Moment hierarchy for the spin-1 Heisenberg model on a bond-depleted triangular lattice, J = (1, 1, 1, 1)

Spins 1 sit on an infinite triangular lattice with 1/3 of its bonds removed. Its 2D cell has four sites (A1, A2, B1, B2), and A2(−1,0) is A2 shifted by (−1,0) cells. Each cell's eight bonds form four symmetry classes:
class 1, J₁ = 1: A1–B1, A1–B2, A2–B1, A2–B2 (making squares)
class 2, J₂ = 1: A1–A2(−1,0), A1–A2(0,−1) (making chains)
class 3, J₃ = 1: B1–B2 (making dimers)
class 4, J₄ = 1: B1–B2(−1,1) (making dimers)
H = Σ J Sᵢ·Sⱼ counts each bond once, with ħ = 1. Bound the ground-state energy per site, e.

Bounds and proved ranges are rounded outwards (lower ends down, upper ends up), and a tiny safety margin can shift even round values. Gaps and percentages come from the printed numbers.

Let c₁, c₂, c₃, c₄ be the means of ⟨S·S⟩ over each class. Then e = c₁ + 0.5 c₂ + 0.25 c₃ + 0.25 c₄. Squares give a first bound. Their four-spin terms cancel by S×S = iS, and an unbonded pair is given its extreme S·S.
Let S be A1's spin, and L₁ the sum over B1, B2 and L₂ the sum over A2(−1,0), A2(0,−1). For U = −4.7 S − L₁ − L₂ + iS×(L₁ + L₂) and V = 4.7 + S·(L₁ + L₂),
  0 ≤ U†·U + V² = 66.27 + 25.2 S·L₁ + 25.2 S·L₂ + 3L₁² + 6L₁·L₂ + 3L₂².
On average S·L₁ = 2c₁, S·L₂ = 2c₂, L₁² = 4 + 2c₃, L₁·L₂ ≤ 4 and L₂² ≤ 6, so 50.4 c₁ + 50.4 c₂ + 6c₃ ≥ −120.27.
Let S be B1's spin, and L₁ the sum over A1, A2, L₃ the spin of B2 and L₄ the spin of B2(−1,1). For U = −3.1 S − 0.8 L₁ − 0.7 L₃ − 0.9 L₄ + iS×(0.8 L₁ + 0.7 L₃ + L₄) and V = 3.1 + S·(0.8 L₁ + 0.7 L₃ + L₄),
  0 ≤ U†·U + V² = 28.83 + 12.96 S·L₁ + 11.55 S·L₃ + 15.18 S·L₄ + 1.92 L₁² + 3.36 L₁·L₃ + 4.64 L₁·L₄ + 1.47 L₃² + 4.06 L₃·L₄ + 2.81 L₄².
On average S·L₁ = 2c₁, S·L₃ = c₃, S·L₄ = c₄, L₁² ≤ 6, L₁·L₃ = 2c₁, L₁·L₄ ≤ 2, L₃² = 2, L₃·L₄ ≤ 1 and L₄² = 2, so 32.64 c₁ + 11.55 c₃ + 15.18 c₄ ≥ −62.25.
Multiplying by 0.009921 and 0.01532 and adding gives e ≥ −2.14687 + R, with the remainder R = −0.00007 c₁ − 0.00002 c₂ + 0.01353 c₃ + 0.01745 c₄ (rounded away from zero). Since c₁ ≤ 1, c₂ ≤ 1, c₃ ≥ −2 and c₄ ≥ −2, R ≥ −0.06205. So e ≥ −2.2090.

Any state bounds e from above. These repeat a unit along the given cell vectors, perhaps with commuting or disjoint gates on top, so that interval arithmetic can evaluate them on the infinite lattice.
optimized unit | repeated by | e ≤
20 unentangled spins | (2,−3) (1,1) | −1.3502
20 spins with 40 commuting gates exp(−iθSᶻSᶻ), one a bond, in local axes | (2,−3) (1,1) | −1.6138
two 10-site clusters | (2,−3) (1,1) | −1.5703
two 10-site clusters joined by five 3-site and one 2-site gate | (2,−3) (1,1) | −1.6503

The matrix ⟨P†Q⟩ over any list of operators is positive semidefinite in every state. A ground state averaged over symmetries keeps its energy, so entries can be equated under translations and 4 point operations, and many vanish or coincide by spin symmetries and time reversal. Optimizing over the remaining entries, or moments, is a semidefinite program, whose dual certificate is verified in interval arithmetic. Lists are centred on A1 and B1, with 1 included, and reach is the sum of an operator's sites' distances from the centre, in bonds. For example, with A1, B1, A2(−1,0) as sites 0 to 2, the matrix's real part, summed over components, includes
P \ Q | S₀ | S₁ | S₂ | iS₀×S₁ | iS₀×S₂
S₀ | 2 | c₁ | c₂ | −c₁ | −c₂
S₁ | c₁ | 2 | ⟨S₁·S₂⟩ | c₁ | 0
S₂ | c₂ | ⟨S₁·S₂⟩ | 2 | 0 | c₂
iS₀×S₁ | −c₁ | c₁ | 0 | 4 − c₁ − ⟨(S₀·S₁)²⟩ | 2⟨S₁·S₂⟩ − Re⟨(S₀·S₁)(S₀·S₂)⟩
iS₀×S₂ | −c₂ | 0 | c₂ | 2⟨S₁·S₂⟩ − Re⟨(S₀·S₁)(S₀·S₂)⟩ | 4 − c₂ − ⟨(S₀·S₂)²⟩

rung | operators added (how many at each centre) | moments | e ≥ | relative gap to −1.6503 | uncertified c₁, c₂, c₃, c₄ | seconds
1 | Sᵢ to reach 1 (5+5) | 10 | −3.0001 | 82% | −2.00, −2.00, 1.99, −2.00 | <0.1
2 | Sᵢ to reach 4 (43+43) | 104 | −2.7151 | 65% | −1.35, −1.76, −0.17, −1.76 | <0.1
3 | Sᵢ·Sⱼ on bonds to reach 4 (20+18) | 177 | −2.7151 | 65% | −1.35, −1.76, −0.17, −1.76 | <0.1
4 | Sᵢ×Sⱼ on bonds to reach 5 (36+34) | 434 | −1.8398 | 11% | −0.90, −1.12, −0.20, −1.34 | 0.3
5 | rank-2 SᵢSⱼ on bonds to reach 4 (20+18) | 434 | −1.8398 | 11% | −0.90, −1.12, −0.20, −1.34 | 0.3
6 | products of spins two steps apart to reach 2 (42+36) | 976 | −1.8135 | 9.9% | −0.90, −1.09, −0.17, −1.31 | 0.9
7 | three-spin products to reach 2 (24+24) | 1376 | −1.8018 | 9.2% | −0.88, −1.09, −0.17, −1.31 | 1
8 | Sᵢ to reach 5 (65+63); Sᵢ·Sⱼ on bonds to reach 6 (42+42); Sᵢ×Sⱼ on bonds to reach 6 (42+42); rank-2 SᵢSⱼ on bonds to reach 6 (42+42); products of spins two steps apart to reach 4 (138+135); three-spin products to reach 4 (76+84) | 4359 | −1.7775 | 7.7% | −0.88, −1.07, −0.15, −1.29 | 33
Rank 2 is the symmetric traceless part of the tensor product, and pairs two steps apart get all three products. Three-spin products live on connected triples, as Sᵢ(Sⱼ·Sₖ) and Sᵢ·(Sⱼ×Sₖ). The levels of a two-arm star require 2c₂ ≥ −3, but rungs 1, 2 and 3 have −4.00, −3.52 and −3.52. Rung 4 has −2.24.

Starting from rung 7's −1.8018, each group of operators is either dropped or extended by one shell, and the extensions' gains were used to choose rung 8:
operators | e ≥ if dropped | next reach (how many) | moments | e ≥ if extended
Sᵢ | −1.9123 | 5 (65+63) | 1753 | −1.7988
Sᵢ·Sⱼ on bonds | −1.8254 | 5 (36+34) | 1534 | −1.8006
Sᵢ×Sⱼ on bonds | −1.8944 | 6 (42+42) | 1506 | −1.8013
rank-2 SᵢSⱼ on bonds | −1.8018 | 5 (36+34) | 1534 | −1.8018
products of spins two steps apart | −1.8212 | 3 (66+66) | 1613 | −1.7993
three-spin products | −1.8135 | 3 (64+60) | 1988 | −1.7917
Dropping Sᵢ costs most, 0.1105 or 73% of that rung's gap. Of the extensions that were run, that of three-spin products gains most, 0.0101 or 6.7% of that rung's gap.

Rung 8 raises the −2.2090 worked out above to −1.7775, with a separate certificate that isn't printed. So −1.7775 ≤ e ≤ −1.6503, which is 0.3001 to 0.4273 below the unentangled state's −1.3502. Diagonalizing 12 sites with periods (1,1) (1,−2) gives an uncertified −1.7020. Minimizing and maximizing a mean under rung 7 and e ≤ −1.6503 bounds it too.
symmetry-averaged mean | rung 8, uncertified | best trial state | proved range
c₁ | −0.880 | −0.872 | −1.358 to −0.299
c₂ | −1.073 | −0.939 | −1.390 to −0.495
c₃ | −0.150 | 0.026 | not run
c₄ | −1.293 | −1.261 | −1.805 to −0.261
S·S on A1–B1(0,−1) (2 steps) | 0.221 | not run | −0.234 to 0.642
S·S on A1–A2 (2 steps) | 0.861 | not run | ≥ −0.294
S·S on A1–A1(1,0) (3 steps) | −0.677 | not run | −1.179 to 0.515
S·S on A1–A2(1,−1) (3 steps) | 0.359 | not run | not run
S·S on A1–A2(−1,−1) (4 steps) | 0.799 | not run | not run

At other values of J₃, rung 7 and a state with commuting gates, its repeating unit and angles chosen afresh for each row, give these bounds, beside the rung's uncertified means:
J₃ | e ≥ | e ≤ | relative gap | c₁ | c₂ | c₃ | c₄ | S·S on A1–B1(0,−1)
0.25 | −1.8600 | −1.6684 | 11% | −1.18 | −0.88 | 0.65 | −1.11 | 0.32
0.5 | −1.8242 | −1.6405 | 11% | −1.12 | −0.94 | 0.48 | −1.19 | 0.30
0.75 | −1.8027 | −1.6219 | 11% | −1.02 | −1.01 | 0.19 | −1.27 | 0.26
1.25 | −1.8239 | −1.6171 | 13% | −0.75 | −1.16 | −0.53 | −1.31 | 0.19
1.5 | −1.8669 | −1.6429 | 14% | −0.63 | −1.22 | −0.84 | −1.27 | 0.16
2 | −2.0005 | −1.7640 | 13% | −0.44 | −1.29 | −1.26 | −1.14 | 0.12